Three proposed lower bounds for masses 1, 1 and 1 and charges −1, −1/2 and 3/2

In the 3D continuum (ħ = 1), three particles with masses 1, 1 and 1 and charges −1, −1/2 and 3/2 have
H = p₁²/2 + p₂²/2 + p₃²/2 + 1/(2r₁₂) − 3/(2r₁₃) − 3/(4r₂₃).
E is the bottom of the spectrum at zero total momentum, with no exchange symmetry imposed.
Test these claims.
(a) p₃² = (p₁ + p₂)² ≤ 2p₁² + 2p₂² decouples the particles, with masses 1/3 and 1/3. Dropping the repulsion, E ≥ −(1/3)·(3/2)²/2 − (1/3)·(3/4)²/2.
(b) With reduced masses 1/2 and 1/2, the cross term p₁·p₂ vanishes for s orbitals and the repulsion is positive, so E ≥ −9/16 − 9/64.
(c) With reduced masses the bare state is exp(−3r₁₃/4 − 3r₂₃/8), where ⟨r₁₂⟩ = 370/81. Bazley's projection gives E ≥ −45/64 + min((1/2)/(370/81), 27/256).

Final and intermediate bounds are rounded outwards (lower ones down, upper ones up) unless marked otherwise, with their coefficients rounded in the safe direction and the masses around a fixed centre up. The gap comes from the printed bounds.

1. A trial state. Any state's mean energy bounds E from above. Put r₁₂ = x + y, r₁₃ = x + z, r₂₃ = y + z, with volume r₁₂r₁₃r₂₃ dx dy dz. For the weight exp(−αx − βy − γz), let Π = αβγ. In units of 1/Π³, the overlap (the integral of 1) is 2(α + β + γ)(αβ + αγ + βγ) − 4Π, and the integral of 1/r₁₂ is 2α²β² + (α + β + γ)Π. By parts, ψ = e^(−F) has ⟨p²⟩ = ⟨∇²F⟩/2. Take ψ = exp(−r₁₂/2 − 11r₁₃/2 − r₂₃).
ψ² has (α, β, γ) = (12, 3, 13), Π = 468 and overlap 2·28·231 − 4·468 = 11064. 1/r₁₂ gives 2·36² + 13104 = 15696, 1/r₁₃ gives 2·156² + 13104 = 61776 and 1/r₂₃ gives 2·39² + 13104 = 16146.
Then p₁² gives (1/2)·15696 + (11/2)·61776 = 347616, p₂² gives (1/2)·15696 + 16146 = 23994 and p₃² gives (11/2)·61776 + 16146 = 355914. The kinetic energy is (1/2)·347616 + (1/2)·23994 + (1/2)·355914 = 363762 and the net attraction is −(1/2)·15696 + (3/2)·61776 + (3/4)·16146 = 193851/2.
Multiplying the exponents by λ gives ⟨H⟩ ≤ 32.878λ² − 8.7604λ. At λ ≈ 0.1332, E ≤ −8.7604²/(4·32.878) ≤ −0.5835.

2. A bound that holds. Since p₃² = (p₁ + p₂)² = 0.23p₁² − 23p₂²/77 + (100/77)(0.77p₁ + p₂)², the kinetic energy is at least that of masses 0.814 and 1.43 around a fixed centre. Without 1/(2r₁₂) the ground state is exp(−1.221r₁₃ − 1.0725r₂₃), at −0.91575 − 0.4021875 = −1.3179375, and the next level is 0.301640625 higher. The bare ground state has ⟨r₁₂⟩ = 3/2.442 + 3/2.145 − (3·1.221² + 7·1.221·1.0725 + 3·1.0725²)/(2·2.2935³) ≤ 1.919, so by Cauchy–Schwarz 1/(2r₁₂) is at least (1/2)/1.919 times its projector. That lifts this one state and leaves the next level where it is.
E ≥ −1.3179375 + min((1/2)/1.919, 0.301640625) ≥ −1.0574.

3. The claims.
(a) comes to −0.4688 (rounded down), and is false: the trial state lies at least 0.1147 below it. That raises the kinetic energy, where a lower bound has to lower it.
(b) comes to about −0.7031, which the bounds here don't decide. The argument fails. The term p₁·p₂ takes both signs, and a correlated state can make it negative.
(c) comes to about −0.5977, which the bounds here don't decide. The argument fails. That state isn't an eigenfunction without repulsion. The term p₁·p₂ takes both signs, and a correlated state can make it negative.

Result: −1.0574 ≤ E ≤ −0.5835. The gap is 81.2% of the trial state's total binding, 0.5835.